The one-dimensional soft-Coulomb model of [He–H–H–He]²⁺

Four electrons on a continuous line repel by w(r) = 1/√(r² + 1), in atomic units. Fixed nuclei of charges 2, 1, 1 and 2 at x = −3.75, −1.25, 1.25 and 3.75 attract each with v(x) = −2/√((x + 3.75)² + 1) − 1/√((x + 1.25)² + 1) − 1/√((x − 1.25)² + 1) − 2/√((x − 3.75)² + 1). E is the lowest singlet, and E′ the lowest triplet. Nuclear repulsion is not included.

Bounds, including those on v and orbital energies, are rounded outwards (lower ones down, upper ones up). Gaps come from the printed numbers.

Cutting the line at ±11 with Neumann conditions can only lower E, and v ≥ −0.592 outside. With one, two, three or four electrons out there, their repulsion dropped and the rest bounded as below, the energy is at least −6.395 − 0.592 = −6.987, −4.706 − 2 × 0.592 = −5.890, −2.465 − 3 × 0.592 = −4.241 or −4 × 0.592 = −2.368. So a lower bound for |x| < 11 holds on the whole line, up to −6.987.

At the nuclei, v(1.25) = −2/√26 − 1/√7.25 − 1 − 2/√7.25 = −2.506 and v(3.75) = −2/√57.25 − 1/√26 − 1/√7.25 − 2 = −2.832. Inside the cuts, orbitals 1 to 6 have energies of at least −2.465, −2.423, −2.170, −1.899, −1.532, −1.269. Dropping w gives E ≥ −2 × 2.465 − 2 × 2.423 = −9.776.

A preliminary trial state gives E ≤ −7.75. Bazley's inequality w ≥ P[P(w + c)⁻¹P]⁻¹P − c holds for any projection P and shift c > 0. If P keeps the orbital products with energy under the cutoff −7.75 + 6c, all others stay at or above −7.75, and a finite matrix gives the bound. Projected singly, the pairs in the orbitals (1,1,2,2), even or odd under exchange, would trade means for harmonic means:
pair | number | ⟨w⟩ | 1/⟨1/(w + 0.02)⟩ − 0.02
(1,1) even | 1 | 0.434 | 0.292
(1,2) odd | 3 | 0.426 − 0.229 ≈ 0.197 | 0.178
(1,2) even | 1 | 0.426 + 0.229 ≈ 0.655 | 0.550
(2,2) even | 1 | 0.441 | 0.262
First order is about −9.776 + 0.434 + 3 × 0.197 + 0.655 + 0.441 ≈ −7.655. The cutoff −7.63 keeps 98 singlets and gives −7.774. The best trial state's main configurations in the first eight orbitals have these uncertified weights.
orbitals | energy | in that matrix's lowest state | in the best trial state
(1,1,2,2) | −2 × 2.465 − 2 × 2.423 = −9.776 | 0.8940 | 0.8868
(1,2,3,4) | −2.465 − 2.423 − 2.170 − 1.899 = −8.957 | 0.0166 | 0.0186
(1,2,2,5) | −2.465 − 2 × 2.423 − 1.532 = −8.843 | 0.0146 | 0.0152
(1,1,2,6) | −2 × 2.465 − 2.423 − 1.269 = −8.622 | 0.0131 | 0.0149
(2,2,3,3) | −2 × 2.423 − 2 × 2.170 = −9.186 | 0.0130 | 0.0137
(1,2,2,3) | −2.465 − 2 × 2.423 − 2.170 = −9.481 | 0.0145 | 0.0119
(1,1,2,4) | −2 × 2.465 − 2.423 − 1.899 = −9.252 | 0.0113 | 0.0104
all others | – | 0.0229 | 0.0285

Rayleigh–Ritz with walls at ±11 gives upper bounds, and gaps are relative to w's effect, 2.01.
c | cutoff | Neumann states | lower | upper | gap | time
0.02 | −7.63 | 98 | −7.774 | −7.757 | 0.85% | 0.12 s
0.15 | −6.85 | 266 | −7.7663 | −7.7603 | 0.30% | 0.22 s
0.3 | −5.95 | 641 | −7.7638 | −7.7612 | 0.13% | 0.55 s
So −7.7638 ≤ E ≤ −7.7612. Removing electrons in turn (the least spin is lowest, by Lieb–Mattis) leaves [He–H–H–He]³⁺ in [−6.39405, −6.39375], costing 1.36715 to 1.37005, then [He–H–H–He]⁴⁺ in [−4.70588, −4.70586], costing 1.68787 to 1.68819, then [He–H–H–He]⁵⁺ in [−2.46488, −2.46487], costing 2.24098 to 2.24101.

The same method encloses the other state.
state | bound without w (inside the cuts) | main orbitals and weight | lower | upper | minus E
lowest triplet | −9.523 | (1,1,2,3), 80% | −7.5736 | −7.5711 | [0.1876, 0.1927]

Moving the four nuclei gives:
spacings | nuclear repulsion | that plus E | E′ − E
1.5, 1.5, 1.5 | 5w(1.5) + 4w(3) + 4w(4.5) = 4.9061 | [−4.4941, −4.4904] | [0.3704, 0.3779]
2, 2, 2 | 5w(2) + 4w(4) + 4w(6) = 3.8638 | [−4.6050, −4.6021] | [0.2671, 0.2731]
2.5, 2.5, 2.5 | 5w(2.5) + 4w(5) + 4w(7.5) = 3.17007 | [−4.5938, −4.5911] | [0.1876, 0.1927]
3, 3, 3 | 5w(3) + 4w(6) + 4w(9) = 2.6805 | [−4.5485, −4.5441] | [0.1295, 0.1380]
4, 4, 4 | 5w(4) + 4w(8) + 4w(12) = 2.0410 | [−4.4550, −4.4479] | [0.0629, 0.0760]
So along this path the total has a local minimum between (1.5, 1.5, 1.5) and (2.5, 2.5, 2.5).